Lehmann's and Ritz's bounds from two functions for a quadratic-plus-sextic potential on the line

(a) A particle on the line has H = −d²/dx² + V with V = x⁶/10 + x²/4 (ħ²/2m = 1). E₀ < E₁ < … are its levels among even states. Enclose E₀ and E₁ with 2 × 2 matrices.
(b) As in (a), with V = x⁶ + x²/4.

Bounds, including those on roots, are rounded outwards (lower ones down, upper ones up). Percentage gaps come from the rounded numbers as printed.

(a) By symmetry all formulas are written for x > 0.

The harmonic potential V₀ = 9x²/4 has levels eₙ = (3/2)(4n + 1). Since
  V − V₀ + 7/2 = x⁶/10 − 2x² + 7/2 = (x² − 5/2)²(x²/10 + 7/16) + (1/16)(x² − 7/2)² ≥ 0
min–max gives E₂ ≥ 27/2 − 7/2 = 10.

Put K = H − 10, and take χ₁ = φ = e^(−3x²/4) and χ₂ = x²φ. Then Kχ₁ = (x⁶/10 − 2x² − 17/2)φ and Kχ₂ = (x⁸/10 − 2x⁴ − 5x²/2 − 2)φ. Averaging over the normalized φ², ⟨xⁿ⁺²⟩/⟨xⁿ⟩ = (n + 1)/3, so ⟨x²⟩ = 1/3, ⟨x⁴⟩ = 1/3, ⟨x⁶⟩ = 5/9, ⟨x⁸⟩ = 35/27, ⟨x¹⁰⟩ = 35/9, ⟨x¹²⟩ = 385/27, ⟨x¹⁴⟩ = 5005/81 and ⟨x¹⁶⟩ = 25025/81. Then
  A₁₁ = (χ₁, Kχ₁) = ⟨x⁶/10 − 2x² − 17/2⟩ = 1/18 − 2/3 − 17/2 = −82/9
  A₁₂ = (χ₁, Kχ₂) = ⟨x⁸/10 − 2x⁴ − 5x²/2 − 2⟩ = 7/54 − 2/3 − 5/6 − 2 = −91/27
  A₂₂ = (χ₂, Kχ₂) = ⟨x¹⁰/10 − 2x⁶ − 5x⁴/2 − 2x²⟩ = 7/18 − 10/9 − 5/6 − 2/3 = −20/9
  B₁₁ = (Kχ₁, Kχ₁) = ⟨x¹²/100 − 2x⁸/5 − 17x⁶/10 + 4x⁴ + 34x² + 289/4⟩ = 77/540 − 14/27 − 17/18 + 4/3 + 34/3 + 289/4 = 22571/270
  B₁₂ = (Kχ₁, Kχ₂) = ⟨x¹⁴/100 − 2x¹⁰/5 − 11x⁸/10 + 19x⁶/5 + 22x⁴ + 101x²/4 + 17⟩ = 1001/1620 − 14/9 − 77/54 + 19/9 + 22/3 + 101/12 + 17 = 26323/810
  B₂₂ = (Kχ₂, Kχ₂) = ⟨x¹⁶/100 − 2x¹²/5 − x¹⁰/2 + 18x⁸/5 + 10x⁶ + 57x⁴/4 + 10x² + 4⟩ = 1001/324 − 154/27 − 35/18 + 14/3 + 50/9 + 19/4 + 10/3 + 4 = 2875/162
and the overlaps are S = [[1, 1/3], [1/3, 1/3]]. A is negative definite, with determinant 6479/729.

Write E = 10 − s. Ritz's det(A + sS) = 0 is 162s² − 2196s + 6479 = 0, with roots of at least 9.2159 and 4.3396. Lehmann's det(B + sA) = 0 is 2915550s² − 42123660s + 140237023 = 0, with roots of at most 9.2454 and 5.2026. The latter is Ritz's method for 1/K on the vectors Kχ, and gives lower bounds on E₀ and E₁, since K has no third negative level.

So 0.7546 ≤ E₀ ≤ 0.7841 and 4.7974 ≤ E₁ ≤ 5.6604, gaps of 0.62% and 18% of the numerical spacing. The uncertified numerical values are 0.77455 and 5.50047.

(b) The harmonic potential V₀ = 9x² has levels eₙ = 3(4n + 1). Since
  V − V₀ + 10 = x⁶ − 35x²/4 + 10 = x²(x² − 7/4)² + (7/2)(x² − 27/16)² + 17/512 ≥ 0
min–max gives E₂ ≥ 27 − 10 = 17.

Put K = H − 17, and take χ₁ = φ = e^(−3x²/2) and χ₂ = x²φ. Then Kχ₁ = (x⁶ − 35x²/4 − 14)φ and Kχ₂ = (x⁸ − 35x⁴/4 − 2x² − 2)φ. Averaging over the normalized φ², ⟨xⁿ⁺²⟩/⟨xⁿ⟩ = (n + 1)/6, so ⟨x²⟩ = 1/6, ⟨x⁴⟩ = 1/12, ⟨x⁶⟩ = 5/72, ⟨x⁸⟩ = 35/432, ⟨x¹⁰⟩ = 35/288, ⟨x¹²⟩ = 385/1728, ⟨x¹⁴⟩ = 5005/10368 and ⟨x¹⁶⟩ = 25025/20736. Then
  A₁₁ = (χ₁, Kχ₁) = ⟨x⁶ − 35x²/4 − 14⟩ = 5/72 − 35/24 − 14 = −277/18
  A₁₂ = (χ₁, Kχ₂) = ⟨x⁸ − 35x⁴/4 − 2x² − 2⟩ = 35/432 − 35/48 − 1/3 − 2 = −161/54
  A₂₂ = (χ₂, Kχ₂) = ⟨x¹⁰ − 35x⁶/4 − 2x⁴ − 2x²⟩ = 35/288 − 175/288 − 1/6 − 1/3 = −71/72
  B₁₁ = (Kχ₁, Kχ₁) = ⟨x¹² − 35x⁸/2 − 28x⁶ + 1225x⁴/16 + 245x² + 196⟩ = 385/1728 − 1225/864 − 35/18 + 1225/192 + 245/6 + 196 = 6482/27
  B₁₂ = (Kχ₁, Kχ₂) = ⟨x¹⁴ − 35x¹⁰/2 − 16x⁸ + 1193x⁶/16 + 140x⁴ + 91x²/2 + 28⟩ = 5005/10368 − 1225/576 − 35/27 + 5965/1152 + 35/3 + 91/12 + 28 = 8017/162
  B₂₂ = (Kχ₂, Kχ₂) = ⟨x¹⁶ − 35x¹²/2 − 4x¹⁰ + 1161x⁸/16 + 35x⁶ + 39x⁴ + 8x² + 4⟩ = 25025/20736 − 13475/3456 − 35/72 + 1505/256 + 175/72 + 13/4 + 4/3 + 4 = 8887/648
and the overlaps are S = [[1, 1/6], [1/6, 1/12]]. A is negative definite, with determinant 73319/11664.

Write E = 17 − s. Ritz's det(A + sS) = 0 is 648s² − 14868s + 73319 = 0, with roots of at least 15.7693 and 7.175. Lehmann's det(B + sA) = 0 is 659871s² − 16029591s + 88544048 = 0, with roots of at most 15.7987 and 8.4934.

So 1.2013 ≤ E₀ ≤ 1.2307 and 8.5066 ≤ E₁ ≤ 9.8250, gaps of 0.36% and 16% of the numerical spacing. The uncertified numerical values are 1.22065 and 9.29854.